Weighted clusters for the spin-1/2 ring-exchange model on the stacked kagome lattice, J = (1, 1), K = −0.2

Spins 1/2 sit on the infinite stacked kagome lattice (identical layers directly above each other). Its 3D cell has three sites (A1 to A3), and A2(0,1,0) is A2 shifted by (0,1,0) cells. Each cell's nine bonds form two symmetry classes:
class 1, J₁ = 1: A1–A2, A1–A2(0,1,0), A1–A3, A1–A3(−1,1,0), A2–A3, A2–A3(−1,0,0) (in a layer, making sheets)
class 2, J₂ = 1: A1–A1(0,0,1), A2–A2(0,0,1), A3–A3(0,0,1) (between layers, making chains)
H = Σ J Sᵢ·Sⱼ + K Σ R counts each bond once, with K = −0.2 and ħ = 1. Each cell has a term R on the rings A1–A1(0,0,1)–A2(0,0,1)–A2, A1–A1(0,0,1)–A2(0,1,1)–A2(0,1,0), A1–A1(0,0,1)–A3(−1,1,1)–A3(−1,1,0), A1–A1(0,0,1)–A3(0,0,1)–A3, A2–A2(0,0,1)–A3(−1,0,1)–A3(−1,0,0) and A2–A2(0,0,1)–A3(0,0,1)–A3. It is the cyclic permutation of the four spins plus its inverse. Bound the ground-state energy per site, e.

Bounds are rounded outwards (lower ones down, upper ones up), and a tiny safety margin can shift even round values. Gaps and percentages come from the printed numbers.

Let c₁, c₂ be the means of ⟨S·S⟩ over each class and r that of ⟨R⟩ over the rings. Then e = 2c₁ + c₂ − 0.4 r. One bond has S·S = −3/4, 1/4 at total spin 0, 1, with levels −0.75, 0.25. R lies between −2 and 2. Term by term, e ≥ −3 × 0.75 − 2 × 0.4 = −3.0500.

Any state bounds e from above. These repeat a unit along the given cell vectors, perhaps with commuting or disjoint gates on top, so that interval arithmetic can evaluate them on the infinite lattice.
optimized unit | repeated by | e ≤
six unentangled spins | (1,0,0) (0,1,0) (0,0,2) | −0.5 + 10⁻⁶
one 12-site cluster | (1,0,0) (0,1,0) (0,0,4) | −0.7516
one 12-site cluster joined by four 3-site gates | (1,0,0) (0,1,0) (0,0,4) | −0.7688

For Anderson's cluster bound, spread one cell's total couplings, 6 for c₁, 3 for c₂ and −1.2 for r, over the matching terms in a cluster, to make an operator W. Averaged over its symmetry copies, ⟨W⟩ = 3e in the ground state, so e ≥ λ/3 for its lowest eigenvalue λ. The weights can be tuned, and other terms added with weights that cancel over equivalent places, since neither changes that average. These are six of 43 clusters tried with tuned weights, each the best trade-off of bound and simplicity in its size range, except IV, picked as a weaker contrast:
I, a square with two of its 14 neighbours: A1, A2, A2(0,0,1), A1(0,0,1), A3, A3(−1,1,0)
II, a class-1 triangle with four of its twelve neighbours: A1, A2, A3, A1(0,0,1), A1(0,0,−1), A3(0,0,1), A3(0,0,−1)
III, a class-1 triangle with eight of its twelve neighbours: A1, A2, A3, A1(0,−1,0), A3(−1,0,0), A2(0,0,1), A2(0,0,−1), A1(0,0,1), A1(0,0,−1), A3(0,0,1), A3(0,0,−1)
IV, a square with six of its 14 neighbours and two further sites: A1, A2, A2(0,0,1), A1(0,0,1), A3, A3(0,0,1), A3(0,0,−1), A3(0,0,2), A1(0,0,−1), A2(0,0,−1), A1(0,0,2), A2(0,0,2)
V, a class-1 triangle with ten of its twelve neighbours: A1, A2, A3, A2(0,0,1), A2(0,0,−1), A1(0,0,1), A1(0,0,−1), A3(0,0,1), A3(0,0,−1), A1(1,−1,0), A3(−1,1,0), A2(1,0,0), A2(0,1,0)
VI, a class-1 triangle with its twelve neighbours: A1, A2, A3, A1(0,0,1), A1(0,0,−1), A2(0,0,1), A2(0,0,−1), A3(0,0,1), A3(0,0,−1), A1(0,−1,0), A2(1,0,0), A2(0,1,0), A3(−1,0,0), A1(1,−1,0), A3(−1,1,0)

The table has certified lower bounds on e, with the number of free weights in brackets. The gap is from a row's best bound to the best trial state's energy, relative to 0.6688, that state's depth below the infinite-temperature energy −0.1.
cluster | sites | bonds by class | equal weights | tuned weights | added pair terms | added four-site terms | gap | seconds
I | 6 | 5+2 | −1.7406 | −1.5852 (5) | −1.5664 (9) | −1.5277 (18) | 113% | 0.1
II | 7 | 5+4 | −1.6798 | −1.2080 (2) | −1.2072 (3) | −1.2002 (6) | 65% | <0.1
III | 11 | 12+6 | −1.1849 | −1.0276 (7) | −1.0150 (12) | −0.9854 (100) | 32% | 5
IV | 12 | 12+9 | −1.2580 | −1.1486 (3) | −1.1486 (4) | −1.1482 (34) | 57% | 1
V | 13 | 15+6 | −1.1947 | −1.0066 (8) | −0.9992 (18) | not run | 34% | 2
VI | 15 | 18+6 | −1.2020 | −0.9953 (3) | −0.9924 (4) | not run | 33% | 12
On III, tuned weights close 38% of the gap from −1.1849, added pair terms 3.0% and added four-site terms 7.1%. The 11 sites of III beat the 12 of IV by 0.1628.

Number the sites of VI from 1 to 15. Each row's terms share its weight evenly.
for | terms | equal weight | mean in a ground state of that W | tuned weight
c₁ | 1–2, 1–3, 2–3 | 1 | −0.192 | 2.16
c₁ | 1–12, 1–15, 2–10, 2–13, 3–11, 3–14 | 2 | 0.000 | 3.944
c₁ | 4–6, 4–8, 5–7, 5–9, 6–8, 7–9 | 2 | −0.221 | −0.778
c₁ | 10–13, 11–14, 12–15 | 1 | −0.750 | 0.674
c₂ | 1–4, 1–5, 2–6, 2–7, 3–8, 3–9 | 3 | −0.389 | 3
r | 1–4–6–2, 1–4–8–3, 2–6–8–3, 5–1–2–7, 5–1–3–9, 7–2–3–9 | −1.2 | 0.879 | −1.2
Equal weights let c₁ be −0.750 on 10–13 but 0.000 on the equivalent 1–12. Tuning gives these two terms the weights 0.22 and 0.66, and both means become −0.171 in a mixture of the tuned W's lowest states. For total Sᶻ = 1/2, 3/2, 5/2, 7/2, 9/2, W's lowest levels are −2.9860, −2.9860, −2.9665, −2.9341, −2.8835, and no other sector goes below the least of them. With these rounded weights, interval Cholesky factorization proves W ≥ −2.9861, so e ≥ −0.9954. The table's −0.9953 comes from a separate certificate, with the weights tuned to seven decimals.

That optimum still tells apart operators that the lattice makes equivalent. Added terms equalize the set below.
added terms | mean beforehand | weight
S·S on 1–6, 1–7, 1–8, 1–9, 2–4, 2–5, 2–8, 2–9, 3–4, 3–5, 3–6, 3–7 | 0.097 | −0.473
S·S on 4–12, 4–15, 5–12, 5–15, 6–10, 6–13, 7–10, 7–13, 8–11, 8–14, 9–11, 9–14 | 0.127 | 0.473
The six earlier weights are now 2.518, 3.707, −0.727, 0.502, 3, −1.2. With this rounding, W ≥ −2.9773, so e ≥ −0.9925, a gain of 0.0029. The table's −0.9924 comes from a separate certificate, with the weights tuned to seven decimals.

The best lower bound is the table's entry for III with added four-site terms, whose certificate isn't printed. So −0.9854 ≤ e ≤ −0.7688, which is 0.2688 to 0.4854 below the unentangled state's −0.5. Diagonalizing 18 sites with periods (1,0,2) (1,−1,−2) (0,1,−2) gives an uncertified −0.9052.
uncertified mean | optimum of cluster III | best trial state | difference × coefficient in e
c₁ | −0.1718 | −0.1192 | 0.1052
c₂ | −0.3398 | −0.3378 | 0.0020
r | 0.7548 | 0.4813 | 0.1094
The last column adds up to 0.2166, which is cluster III's gap.

Retuning cluster V, without added terms, at other values of K gives these bounds, beside its uncertified means:
K | e ≥ | c₁ | c₂ | r
−0.8 | −2.4501 | 0.25 | 0.25 | 2.00
−0.6 | −1.8207 | −0.11 | −0.20 | 1.16
−0.4 | −1.3803 | −0.15 | −0.26 | 1.04
0 | −0.7692 | −0.18 | −0.40 | 0.36
0.2 | −0.9526 | −0.19 | −0.20 | −0.92
0.6 | −1.7279 | −0.18 | −0.18 | −0.99
Used as a trial state at another K, the original ground state has energy e + (2r)(K + 0.2), which can't be below that row's bound. Since e ≤ −0.7688, K = 0 gives r ≥ (−0.7692 + 0.7688)/0.4 ≥ −0.001 and K = −0.6 gives r ≤ (−1.8207 + 0.7688)/(−0.8) ≤ 1.315.